Choosing moments to bound the energy of isoquinoline in the Hubbard model

The molecule is C₉H₇N, with the SMILES c1ccc2cnccc2c1. Its 10 heavy atoms, numbered in that order, have one π orbital each, and the 11 bonds are 1–2–…–10, 1–10 and 4–9. The Hamiltonian is H = −t Σ hᵢⱼ + Σ εᵢnᵢ + U Σ nᵢ↑nᵢ↓, where hᵢⱼ = Σσ (c†ᵢσ cⱼσ + h.c.) hops along a bond. Here t = 1 and U = 4, so energies are in units of t. The site energy εᵢ is −0.5 on nitrogen 6, and 0 elsewhere.

E₀ is the lowest energy of this finite lattice model with 10 π electrons. Which of 10 families of constraints raise a lower bound on it most cheaply?

Bounds are rounded outwards (lower ones down, upper ones up), and in the table of candidates, shares between 1.5% and 2% are rounded down. Unless stated otherwise, gaps and percentages come from the printed numbers.

The Hückel levels are −2.340, −1.733, −1.319, −1.078, −0.646, 0.576, 0.920, 1.290, 1.549 and 2.282, so 10 free electrons close a shell below a gap of 1.222, at a total of −14.23. With the interaction, the best determinant found, which breaks spin symmetry with |n↑ − n↓| up to 0.77, gives E₀ ≤ −5.628, and a Lanczos vector of spin 0 over 63,504 determinants gives E₀ ≤ −6.894. Their difference, 1.266, serves as the correlation energy.

A ground state makes the matrix ⟨A†B⟩ positive semidefinite for A, B in any list of operators, and has ⟨A†(Σnᵢ − 10)⟩ = 0, so the least ⟨H⟩ under these conditions is a lower bound. The first list has 1, cᵢσ, nᵢ, nᵢ↑nᵢ↓, cᵢ↑cᵢ↓, the spins Sᵢ and their adjoints. Averaging over spin rotations leaves 335 unknown moments, and the bound is −14.184. No state has the optimal moments found. They make atom 1 empty, single and double with probabilities p₀ = 0.000, p₁ = 1.000 and p₂ = 0.000, for which Cauchy–Schwarz limits √(⟨h₁₂⟩² + ⟨h₁,₁₀⟩²) to √(8p₁)(√p₀ + √p₂) = 0.00, yet they have √(1.206² + 1.449²) = 1.89.

At atom 4 the equations of motion are
  [c₄↑, H] = −c₃↑ − c₅↑ − c₉↑ + 4n₄↓c₄↑,
  [n₄↓c₄↑, H] = 4n₄↓c₄↑ − (n₄↓c₃↑ − S⁻₄c₃↓ + c†₃↓c₄↑c₄↓) − (n₄↓c₅↑ − S⁻₄c₅↓ + c†₅↓c₄↑c₄↓) − (n₄↓c₉↑ − S⁻₄c₉↓ + c†₉↓c₄↑c₄↓).
They suggest some of these 10 candidates, each taken together with adjoints, spin-rotated images and i ↔ j:
- Hubbard operators: nᵢ↓cᵢ↑ on the 10 atoms
- bond hops: c†ᵢσ cⱼσ′ on the 11 bonds
- spin-dressed electrons: Sᶻᵢcⱼ↑ + S⁻ᵢcⱼ↓ on the 11 bonds
- pair-dressed holes: c†ⱼ↓cᵢ↑cᵢ↓ on the 11 bonds
- spin twists: Sᵢ×Sⱼ on the 11 bonds
- distant spin dressings: Sᶻᵢcₖ↑ + S⁻ᵢcₖ↓ on the 14 pairs i, k two bonds apart
- distant hops: c†ᵢσ cₖσ′ on the 14 pairs i, k two bonds apart
- two-site density matrices: ρ ⪰ 0 on the 11 bonds
- three-site density matrices: ρ ⪰ 0 on the 14 connected triples
- stationarity conditions: ⟨[H, A†B]⟩ = 0, true of any eigenstate, for A and B of the form cᵢ↑ or nᵢ↓cᵢ↑

Each round tries every candidate left. The table gives the share of the remaining gap that it closes, and in brackets the moments that it adds. Of those that close at least 2% and a third of the round's largest share, the best per added moment is kept. A row ends when its family is kept, and too large means over 3500 moments. Nothing tried in round 6 reaches 2%, so we stop there. Figures for sets whose bounds aren't printed use unrounded values.

candidate | round 1 | round 2 | round 3 | round 4 | round 5 | round 6
Hubbard operators | 88% (135) | 81% (102)
bond hops | 82% (492) | 73% (470) | 0% (470) | 11% (428) | 4% (510) | 1% (446)
spin-dressed electrons | 0% (415) | 38% (382) | 51% (558)
pair-dressed holes | 50% (390) | 25% (368) | 8% (544) | 2% (886) | 1% (886) | too large
spin twists | 0% (55) | 23% (55) | 0% (55) | 13% (55)
distant spin dressings | 0% (602) | 19% (602) | 20% (748) | 36% (1216) | 28% (1216)
distant hops | 0% (656) | 13% (656) | 0% (628) | 12% (564) | 2% (690) | 0.3% (582)
two-site density matrices | 34% (33)
three-site density matrices | 74% (1027) | 61% (994) | 18% (952) | 19% (798) | 7% (784) | 1.5% (728)
stationarity conditions | 0% (180) | 1% (169) | <0.1% (127) | 0.4% (127) | 1% (127) | <0.1% (127)

round | added | moments | largest block | seconds for the kept set | E₀ ≥ | gap/correlation energy
1 | two-site density matrices | 368 | 20 | 0.2 | −11.720 | 381%
2 | Hubbard operators | 470 | 20 | 0.4 | −7.801 | 72%
3 | spin-dressed electrons | 1028 | 42 | 1.3 | −7.340 | 35%
4 | spin twists | 1083 | 42 | 1.6 | −7.281 | 31%
5 | distant spin dressings | 2299 | 70 | 7.3 | −7.174 | 22%

The spin-dressed electrons work together with the two-site density matrices: they raise the bound by under 0.001 in round 1, but by 1.849 in round 2. Once the Hubbard operators are in, the gain from bond hops falls from 3.509 to under 0.001. Leaving one family out of the final set multiplies its gap by 1.00 (two-site density matrices), 9.7 (Hubbard operators), 2.6 (spin-dressed electrons), 1.01 (spin twists) and 1.38 (distant spin dressings).

Here are some uncertified moments of the optima found, beside the trial state's. Spin correlations are left out where the energy needn't fix them yet.

moment | round 1 | round 2 | round 5 | trial state
⟨n₁⟩ | 1.000 | 1.000 | 0.997 | 0.999
⟨n₂⟩ | 1.000 | 1.000 | 0.997 | 0.999
⟨n₃⟩ | 1.000 | 1.000 | 0.997 | 0.998
⟨n₄⟩ | 1.000 | 0.997 | 0.996 | 0.997
⟨n₅⟩ | 1.000 | 0.983 | 0.983 | 0.980
⟨n₆⟩ | 1.000 | 1.043 | 1.051 | 1.050
⟨n₇⟩ | 1.000 | 0.983 | 0.989 | 0.987
⟨n₁↑n₁↓⟩ | 0.062 | 0.094 | 0.104 | 0.110
⟨n₂↑n₂↓⟩ | 0.062 | 0.094 | 0.104 | 0.110
⟨n₃↑n₃↓⟩ | 0.062 | 0.088 | 0.103 | 0.108
⟨n₄↑n₄↓⟩ | 0.050 | 0.110 | 0.126 | 0.133
⟨n₅↑n₅↓⟩ | 0.062 | 0.081 | 0.097 | 0.100
⟨n₆↑n₆↓⟩ | 0.062 | 0.118 | 0.134 | 0.139
⟨n₇↑n₇↓⟩ | 0.062 | 0.087 | 0.101 | 0.105
⟨h₁₂⟩ | 1.317 | 1.041 | 0.970 | 0.948
⟨h₁,₁₀⟩ | 1.317 | 1.090 | 1.130 | 1.150
⟨h₂₃⟩ | 1.317 | 1.090 | 1.129 | 1.150
⟨h₃₄⟩ | 1.188 | 0.949 | 0.924 | 0.884
⟨h₄₅⟩ | 1.188 | 0.949 | 0.926 | 0.887
⟨h₄₉⟩ | 0.945 | 0.871 | 0.880 | 0.940
⟨h₅₆⟩ | 1.317 | 1.093 | 1.132 | 1.152
⟨S₁·S₂⟩ | – | – | −0.282 | −0.268
⟨S₁·S₁₀⟩ | – | – | −0.376 | −0.386
⟨S₂·S₃⟩ | – | – | −0.376 | −0.386
⟨S₃·S₄⟩ | – | – | −0.242 | −0.222
⟨S₄·S₅⟩ | – | – | −0.242 | −0.222
⟨S₄·S₉⟩ | – | – | −0.194 | −0.230

With the multipliers checked in interval arithmetic, the families kept give −7.174 ≤ E₀ ≤ −6.894. For other values of U, here is the bracket with the first list and Hubbard operators, and the share of it that one more family closes.

U | 1 | 2 | 8 | 16
E₀ ≤ | −11.885 | −9.874 | −4.077 | −2.353
E₀ ≥ | −11.993 | −10.243 | −5.181 | −3.116
bond hops | 0% | 0% | 0% | 0%
spin-dressed electrons | 52% | 54% | 51% | 54%
pair-dressed holes | 10% | 9% | 5% | 2%
spin twists | 0% | 0% | 0% | 0%
distant spin dressings | 24% | 23% | 16% | 10%
distant hops | 0% | 0% | 0% | 0%
two-site density matrices | 0% | 0% | 0% | 0%
three-site density matrices | 11% | 14% | 31% | 45%
stationarity conditions | <0.1% | <0.1% | 0% | 0%